SU(4) electrons at fillings 1/2, 3/5 and 5/2 of the lowest Landau level, with Yukawa repulsion

Electrons with four degenerate flavours on the infinite plane are confined to the lowest Landau level, with ν particles per flux quantum. Lengths are in magnetic lengths ℓ, and energies in e²/ℓ. The pair potential is v(r) = exp(−2r)/r, with transform v̂(k) = 2π/√(k² + 4). We bound ε, the least interaction energy per particle less the uniform mean field, over all flavour states, in this projected model.

Bounds are rounded outwards: lower ones and their terms down, and upper ones (the trial states' energies) up. Gaps and percentages come from the printed numbers.

The guiding centres Rⱼ have a structure factor s = ⟨|Σⱼ exp(ik·Rⱼ)|²⟩/N ≥ 0, averaged over angles and without the mean density's peak. Write x = k² and [f] = ∫s f exp(−x/2) dx. A particle has on average aₘ = 2ν − 2(−1)ᵐ + [Lₘ] ≥ 0 partners of relative angular momentum m, with Laguerre's Lₘ(x). Swapping a pair's flavours gives −(−1)ᵐ, so the SU(4) generators' structure factor, also nonnegative, has moments [Lₘ]′ = 15/2 − (5/4)aₘ for even m and −15/2 + (3/4)aₘ for odd m. Pairs of holes can't be negative in number either, so aₘ ≥ 20 − 40/ν for odd m and 12 − 24/ν for even m. With U = v̂/(4π), ε = ε₀ + [U]/2, where ε₀ = −½∫U exp(−x/2) dx = −0.21069, rounded down. Since s ≥ 0, any W ≤ U has [W] ≤ [U], and any Y ≥ 0 has [Y] ≥ 0. A certificate is a W whose moment the constraints bound from below. Interval arithmetic proves each inequality for all x > 0.

ν = 1/2.
W = 0.2099L₀ + 0.0111L₁ = 0.221 − 0.0111x ≤ U

x | 0.5 | 1 | 2 | 4 | 7 | 10 | 15
U | 0.2357 | 0.2236 | 0.2041 | 0.1768 | 0.1508 | 0.1336 | 0.1147
W | 0.2155 | 0.2099 | 0.1988 | 0.1766 | 0.1433 | 0.1100 | 0.0545

So [W] = 0.3976 − 0.442ν + 0.2099a₀ + 0.0111a₁, and ε ≥ −0.21069 + 0.08830 = −0.12239.

ν = 3/5.
W = 0.2037L₀ + 0.0093L₁ = 0.213 − 0.0093x ≤ U

x | 0.5 | 1 | 2 | 5 | 7 | 10 | 15
U | 0.2357 | 0.2236 | 0.2041 | 0.1667 | 0.1508 | 0.1336 | 0.1147
W | 0.2084 | 0.2037 | 0.1944 | 0.1665 | 0.1479 | 0.1200 | 0.0735

So [W] = 0.3888 − 0.426ν + 0.2037a₀ + 0.0093a₁, and ε ≥ −0.21069 + 0.06660 = −0.14409.

ν = 5/2. No short certificate was found that gains much.

Upper bounds come from Hartree–Fock states with full flavours and one partly filled. Uniform occupation f of a flavour gives its particles fε₀.

State | ν = 1/2 | ν = 3/5 | ν = 5/2
uniform occupation | −0.1053 | −0.1264 | −0.1896
stripes | −0.1118 (period 3.7) | −0.1313 (period 3.7) | −0.1909 (period 3.7)
triangular Wigner crystal | −0.1127 | −0.1325 (of holes) | −0.1910
triangular crystal of 2-particle bubbles | −0.1105 | −0.1295 (of holes) | −0.1906

Optimized lower bounds follow, first from the pair constraints up to a given m, and last with one group of them left out.

Constraints | ν = 1/2 | ν = 3/5 | ν = 5/2 | Time
s ≥ 0 alone | −0.2107 | −0.2107 | −0.2107 | –
m ≤ 1 | −0.1223 | −0.1441 | −0.2107 | 0.02 s
m ≤ 3 | −0.1223 | −0.1441 | −0.2107 | 0.03 s
m ≤ 5 | −0.1223 | −0.1440 | −0.2107 | 0.04 s
m ≤ 7 | −0.1223 | −0.1439 | −0.2107 | 0.05 s
m ≤ 11 | −0.1222 | −0.1439 | −0.2107 | 0.07 s
m ≤ 15 | −0.1222 | −0.1439 | −0.2107 | 0.1 s
m ≤ 19 | −0.1222 | −0.1439 | −0.2107 | 0.1 s
m ≤ 19 without aₘ ≥ 0 | −0.2107 | −0.2107 | −0.2107 | –
m ≤ 19 without the flavour channel | −0.1222 | −0.1439 | −0.2107 | –
m ≤ 19 without hole pairs | – | – | −0.2107 | –

With gaps relative to the best trial energy:
At ν = 1/2, −0.1222 ≤ ε ≤ −0.1127 (8.4%); at maximal polarization, the pair constraints of the one partly filled flavour give ε ≥ −0.1211.
At ν = 3/5, −0.1439 ≤ ε ≤ −0.1325 (8.6%); at maximal polarization, the pair constraints of the one partly filled flavour give ε ≥ −0.1361.
At ν = 5/2, −0.2107 ≤ ε ≤ −0.1910 (10%); at maximal polarization, the pair constraints of the one partly filled flavour give ε ≥ −0.1928.

The first amplitudes at the relaxations' optima are uncertified, and 0 means under 0.0005. They're left out for ν = 5/2.

m | 0 | 1 | 2 | 3 | 4 | 5 | 6 | 7
pseudopotential Vₘ | 0.226 | 0.0185 | 0.00362 | 0.000984 | 0.000324 | 0.000121 | 0.0000496 | 0.0000218
ν = 1/2: aₘ with pair constraints | 0 | 0 | 0.19 | 4.74 | 1.00 | 0 | 0 | 0
in the best trial state | 0 | 1.17 | 0 | 2.58 | 0 | 1.99 | 0 | 1.50
ν = 3/5: aₘ with pair constraints | 0 | 0 | 2.41 | 3.68 | 0 | 0 | 0 | 0
in the best trial state | 0 | 1.72 | 0 | 2.68 | 0 | 2.74 | 0 | 2.19